Concavity between exact solutions for a sextic potential in three dimensions

(a) A particle in three dimensions has H = −∇² + V with V = r⁶/16 − r⁴/4 − 3r² (ħ²/2m = 1). E₀ is its lowest energy with angular momentum ℓ = 3. Enclose E₀ using nearby potentials whose lowest states are known in closed form.
(b) As in (a), with V = r⁶/16 − 3r⁴/2 + 23r²/4.

Bounds, including those on roots, are rounded outwards (lower ones down, upper ones up). Gaps and percentages come from the rounded numbers as printed.

(a) Writing ψ = r³Yf(r), with Y a spherical harmonic, makes f a radial function in 9 dimensions, with ∇²f = f″ + 8f′/r and weight r⁸.

Let λ be the coefficient of r² in V, here −3. The lowest level E(λ) is a minimum of linear functions, so it is concave. With φ = e^(r²/4 − r⁴/16),
  Hφ = [(λ + 5/2)r² − 9/2]φ
  H(r²φ) = [(λ + 7/2)r⁴ − 13r²/2 − 18]φ
  H(r⁴φ) = [(λ + 9/2)r⁶ − 17r⁴/2 − 44r²]φ
At λ = −N − 5/2, H keeps polynomials of degree N in r², times φ. The N + 1 eigenfunctions so found have at most N nodes, so they are the lowest.

N = 0, λ = −5/2: E = −9/2.

N = 1, λ = −7/2: the matrix [[−9/2, −18], [−1, −13/2]] has the characteristic polynomial E² + 11E + 45/4, with lowest root −11/2 − √19, between −9.8589 and −9.8588.

N = 2, λ = −9/2: the matrix [[−9/2, −18, 0], [−2, −13/2, −44], [0, −1, −17/2]] has the characteristic polynomial E³ + 39E²/2 + 171E/4 − 2043/8, with lowest root between −15.759 and −15.7589.

The chord from N = 0 to 1 lies under the curve, so E₀ ≥ (1/2)(−4.5) + (1/2)(−9.8589) ≥ −7.1795. The chord from N = 2 to 1, continued, lies over it: E₀ ≤ (3/2)(−9.8588) − (1/2)(−15.759) ≤ −6.9087.

A rough trial state does no better. Take f = φ = r^(17/2) e^(−5r²/4), so that f′/φ = 17/(2r) − 5r/2. Averaging over the normalized φ², ⟨rⁿ⁺²⟩/⟨rⁿ⟩ = (n + 26)/5, so ⟨1/r²⟩ = 5/24, ⟨r²⟩ = 26/5, ⟨r⁴⟩ = 728/25 and ⟨r⁶⟩ = 4368/25. Then
  kinetic = ⟨25r²/4 − 85/2 + 289/(4r²)⟩ = 65/2 − 85/2 + 1445/96 = 485/96
  potential = ⟨r⁶/16 − r⁴/4 − 3r²⟩ = 273/25 − 182/25 − 78/5 = −299/25
and E₀ ≤ 485/96 − 299/25 = −16579/2400 < −6.9079.

So −7.1795 ≤ E₀ ≤ −6.9087, a gap of 4.1% of the height above the bottom of the well (6.56). Numerically (uncertified) E₀ ≈ −7.10976. On the same scale the lower bound misses it by 1.1%, and the upper bounds −6.9087 and −6.9079 by 3.1% and 3.1%.

(b) Let λ be the coefficient of r² in V, here 23/4. With φ = e^(3r²/2 − r⁴/16),
  Hφ = [(λ − 25/4)r² − 27]φ
  H(r²φ) = [(λ − 21/4)r⁴ − 39r² − 18]φ
  H(r⁴φ) = [(λ − 17/4)r⁶ − 51r⁴ − 44r²]φ
At λ = 25/4 − N, H keeps polynomials of degree N in r², times φ.

N = 0, λ = 25/4: E = −27.

N = 1, λ = 21/4: the matrix [[−27, −18], [−1, −39]] has the characteristic polynomial E² + 66E + 1035, with lowest root −33 − 3√6, between −40.3485 and −40.3484.

N = 2, λ = 17/4: the matrix [[−27, −18, 0], [−2, −39, −44], [0, −1, −51]] has the characteristic polynomial E³ + 117E² + 4339E + 50679, with lowest root between −54.1765 and −54.1764.

The chord from N = 0 to 1 lies under the curve, so E₀ ≥ (1/2)(−27) + (1/2)(−40.3485) ≥ −33.6743. The chord from N = 2 to 1, continued, lies over it: E₀ ≤ (3/2)(−40.3484) − (1/2)(−54.1765) ≤ −33.4343.

A trial state does better. Take f = φ = r⁴⁶ e^(−15r²/8), so that f′/φ = 46/r − 15r/4. Averaging over the normalized φ², ⟨rⁿ⁺²⟩/⟨rⁿ⟩ = 2(n + 101)/15, so ⟨1/r²⟩ = 5/66, ⟨r²⟩ = 202/15, ⟨r⁴⟩ = 41612/225 and ⟨r⁶⟩ = 582568/225. Then
  kinetic = ⟨225r²/16 − 345 + 2116/r²⟩ = 1515/8 − 345 + 5290/33 = 1235/264
  potential = ⟨r⁶/16 − 3r⁴/2 + 23r²/4⟩ = 72821/450 − 20806/75 + 2323/30 = −1717/45
and E₀ ≤ 1235/264 − 1717/45 < −33.4775.

So −33.6743 ≤ E₀ ≤ −33.4775, a gap of 2.3% of the height above the bottom of the well (8.44). Numerically (uncertified) E₀ ≈ −33.61158. On the same scale the lower bound misses it by 0.74%, and the upper bounds −33.4343 and −33.4775 by 2.1% and 1.6%.